Bounds on LiH₆⁷⁺ (pentagonal bipyramid, R = 1.5 bohr) carried over from other molecules

Two electrons move in the continuum around fixed nuclei: Li and H(1) are the poles of a pentagonal bipyramid with every edge R, and H(2), H(3), H(4), H(5) and H(6) go round its equator, where R = 1.5. In atomic units Ĥ = h₁ + h₂ + 1/r₁₂, with h = −∇²/2 − 3/r_Li − 1/r_H(1) − 1/r_H(2) − 1/r_H(3) − 1/r_H(4) − 1/r_H(5) − 1/r_H(6). Energies omit the nuclear repulsion, 10·1/1.5 + 5·3/1.5 + 3/1.577 + 5·1/2.427 ≈ 20.629. The point group is C5v, with Li at (0, 0, 0.61), H(1) at (0, 0, −0.96) and H(2) at (1.28, 0, −0.18) and the others placed by symmetry. How well do certified results for other charges and sizes bound the energy E of its lowest singlet and triplet, with no new integral?

Bounds are rounded outwards (lower ones down, upper ones up), with L/κ and its weighted sum rounded down and the cost of missing charge up. Percentages come from the printed numbers.

Let another molecule have the certified lower bound L, and fit on some of these centres when enlarged κ times. Scaling gives κT − ΣZ/r + 1/r₁₂ ≥ L/κ with its charges Z, where T is the kinetic energy. Averaging over equivalent placings shares those charges out. From a library of solved molecules of comparable charge and size, a linear program picks some, with weights w that use no more repulsion than Ĥ has (Σw ≤ 1), and leave a share t = 1 − Σwκ ≥ 0 of T. If charges totalling z are missing once w is rounded down, they and tT are bounded like a hydrogenic atom, which costs z²/t for singlets and 5z²/(8t) for triplets. Then E is at least Σ wL/κ less that cost. Each row names a molecule, its charges and the centres that it is put on, and κ is the first two centres' distance here over that in the molecule (rounded up if irrational). The linear program is run with molecules of up to two, six and then seven centres, and a run is left out if it closes under a tenth of the remaining gap to the direct upper bound below.

singlets of diatomics | L | κ | Z at Li | Z at H(1) | Z at H(2) | L/κ | w
Li₂⁴⁺ (3, 3) on Li, H(2) | −11.539 | 1.5/2 = 0.75 | 3 | 0 | 0.6 | −15.386 | 0.286
C₂¹⁰⁺ (6, 6) on Li, H(1) | −44.857 | 1.577193/1.25 ≈ 1.26176 | 6 | 6 | 0 | −35.552 | 0.166
C₂¹⁰⁺ (6, 6) on Li, H(2) | −44.857 | 1.5/1.25 = 1.2 | 6 | 0 | 1.2 | −37.381 | 0.19
N₂¹²⁺ (7, 7) on H(2), H(4) | −57.682 | 2.427051/1.5 ≈ 1.61804 | 0 | 0 | 2.8 | −35.650 | 0.214
weighted sum |  | 0.99821272 | 2.994 | 0.996 | 0.9988 | −25.0336 | 0.856

With z = 0.006 + 0.004 + 5·0.0012 and t = 0.00178728, E ≥ −25.0336 − 0.1433 = −25.1769.

singlets of up to six centres | L | κ | Z at Li | Z at H(1) | Z at H(2) | L/κ | w
N₂¹²⁺ (7, 7) on Li, H(1) | −65.942 | 1.577193/0.8 ≈ 1.9715 | 7 | 7 | 0 | −33.448 | 0.142
H₆⁴⁺ (1, 1, 1, 1, 1, 1) on Li, H(2), H(3), H(4), H(5), H(6) | −4.151 | 1.5/3 = 0.5 | 1 | 0 | 1 | −8.302 | 0.119
He₅H⁹⁺ (1, 2, 2, 2, 2, 2) on Li, H(2), H(3), H(4), H(5), H(6) | −17.603 | 1.5/1.25 = 1.2 | 1 | 0 | 2 | −14.670 | 0.005
HeH₅⁵⁺ (2, 1, 1, 1, 1, 1) on Li, H(2), H(3), H(4), H(5), H(6) | −8.075 | 1.5/2 = 0.75 | 2 | 0 | 1 | −10.767 | 0.594
B₃¹³⁺ (5, 5, 5) on Li, H(2), H(3) | −46.156 | 1.5/1 = 1.5 | 5 | 0 | 2 | −30.771 | 0.137
weighted sum |  | 0.996453 | 2.991 | 0.994 | 0.997 | −16.4222 | 0.997

With z = 0.009 + 0.006 + 5·0.003 and t = 0.003547, E ≥ −16.4222 − 0.2538 = −16.6760. From above, the library's best singlet trial function for this shape, that of BeH₆⁸⁺ (4, 1, 1, 1, 1, 1, 1) on Li, H(1), H(2), H(3), H(4), H(5), H(6), with κ = 1, has T ≤ 13.474, 1/r₁₂ ≤ 2.164 and Σ1/r ≥ 7.305 at Li, 1.304 at H(1) and 1.353 at H(2)/H(3)/H(4)/H(5)/H(6), so E ≤ 13.474 + (2.164 − 3·7.305 − 1.304 − 5·1.353) ≤ −14.346.

triplets of diatomics | L | κ | Z at Li | Z at H(1) | Z at H(2) | L/κ | w
LiHe³⁺ (3, 2) on Li, H(1) | −7.841 | 1.577193/3 ≈ 0.52574 | 3 | 2 | 0 | −14.915 | 0.064
BeLi⁵⁺ (4, 3) on Li, H(1) | −15.518 | 1.577193/2 ≈ 0.7886 | 4 | 3 | 0 | −19.678 | 0.174
BeLi⁵⁺ (4, 3) on Li, H(2) | −15.518 | 1.5/2 = 0.75 | 4 | 0 | 0.6 | −20.691 | 0.44
C₂¹⁰⁺ (6, 6) on Li, H(1) | −44.837 | 1.577193/1.25 ≈ 1.26176 | 6 | 6 | 0 | −35.536 | 0.057
N₂¹²⁺ (7, 7) on H(2), H(4) | −57.681 | 2.427051/1.5 ≈ 1.61804 | 0 | 0 | 2.8 | −35.649 | 0.262
weighted sum |  | 0.99671056 | 2.99 | 0.992 | 0.9976 | −24.8482 | 0.997

With z = 0.01 + 0.008 + 5·0.0024 and t = 0.00328944, E ≥ −24.8482 − 0.1711 = −25.0193.

triplets of up to six centres | L | κ | Z at Li | Z at H(1) | Z at H(2) | L/κ | w
N₂¹²⁺ (7, 7) on Li, H(1) | −65.329 | 1.577193/0.8 ≈ 1.9715 | 7 | 7 | 0 | −33.137 | 0.142
H₆⁴⁺ (1, 1, 1, 1, 1, 1) on Li, H(2), H(3), H(4), H(5), H(6) | −3.958 | 1.5/3 = 0.5 | 1 | 0 | 1 | −7.916 | 0.119
He₅H⁹⁺ (1, 2, 2, 2, 2, 2) on Li, H(2), H(3), H(4), H(5), H(6) | −16.617 | 1.5/1.25 = 1.2 | 1 | 0 | 2 | −13.848 | 0.005
HeH₅⁵⁺ (2, 1, 1, 1, 1, 1) on Li, H(2), H(3), H(4), H(5), H(6) | −7.230 | 1.5/2 = 0.75 | 2 | 0 | 1 | −9.640 | 0.594
B₃¹³⁺ (5, 5, 5) on Li, H(2), H(3) | −44.750 | 1.5/1 = 1.5 | 5 | 0 | 2 | −29.834 | 0.137
weighted sum |  | 0.996453 | 2.991 | 0.994 | 0.997 | −15.5302 | 0.997

With z = 0.009 + 0.006 + 5·0.003 and t = 0.003547, E ≥ −15.5302 − 0.1586 = −15.6888.

triplets of up to seven centres | L | κ | Z at Li | Z at H(1) | Z at H(2) | L/κ | w
H₇⁵⁺ (1, 1, 1, 1, 1, 1, 1) on Li, H(1), H(2), H(3), H(4), H(5), H(6) | −4.759 | 1.577193/3.154387 ≈ 0.5 | 1 | 1 | 1 | −9.518 | 0.707
BeH₆⁸⁺ (4, 1, 1, 1, 1, 1, 1) on Li, H(1), H(2), H(3), H(4), H(5), H(6) | −18.012 | 1.577193/1.577193 = 1 | 4 | 1 | 1 | −18.012 | 0.292
weighted sum |  | 0.6455 | 1.875 | 0.999 | 0.999 | −11.9888 | 0.999

With z = 1.125 + 0.001 + 5·0.001 and t = 0.3545, E ≥ −11.9888 − 2.2553 = −14.2441. From above, the library's best triplet trial function for this shape, that of BeH₆⁸⁺ (4, 1, 1, 1, 1, 1, 1) on Li, H(1), H(2), H(3), H(4), H(5), H(6), with κ = 1, has T ≤ 10.081, 1/r₁₂ ≤ 0.812 and Σ1/r ≥ 4.955 at Li, 1.809 at H(1) and 1.453 at H(2)/H(3)/H(4)/H(5)/H(6), so E ≤ 10.081 + (0.812 − 3·4.955 − 1.809 − 5·1.453) ≤ −13.046.

Solving this system directly shows the losses. In brackets is each bound's distance from the direct upper bound, relative to the ionization energy (the ion's ground energy, from a separate trial function, less this level's upper bound: −8.535 + 15.418 = 6.883 for ¹A₁, −8.535 + 13.586 = 5.051 for ³A₁):

spin | direct enclosure | direct, without electron repulsion | carried lower bounds | carried upper bound
singlet | [−15.419080, −15.418361] | −17.072 (24%) | −25.1769 (142%), −16.6760 (18%) | −14.346 (16%)
triplet | [−13.586643, −13.586262] | −14.335 (15%) | −25.0193 (226%), −15.6888 (42%), −14.2441 (13%) | −13.046 (11%)

The carried bounds alone put the triplet at least 0.1019 above the singlet.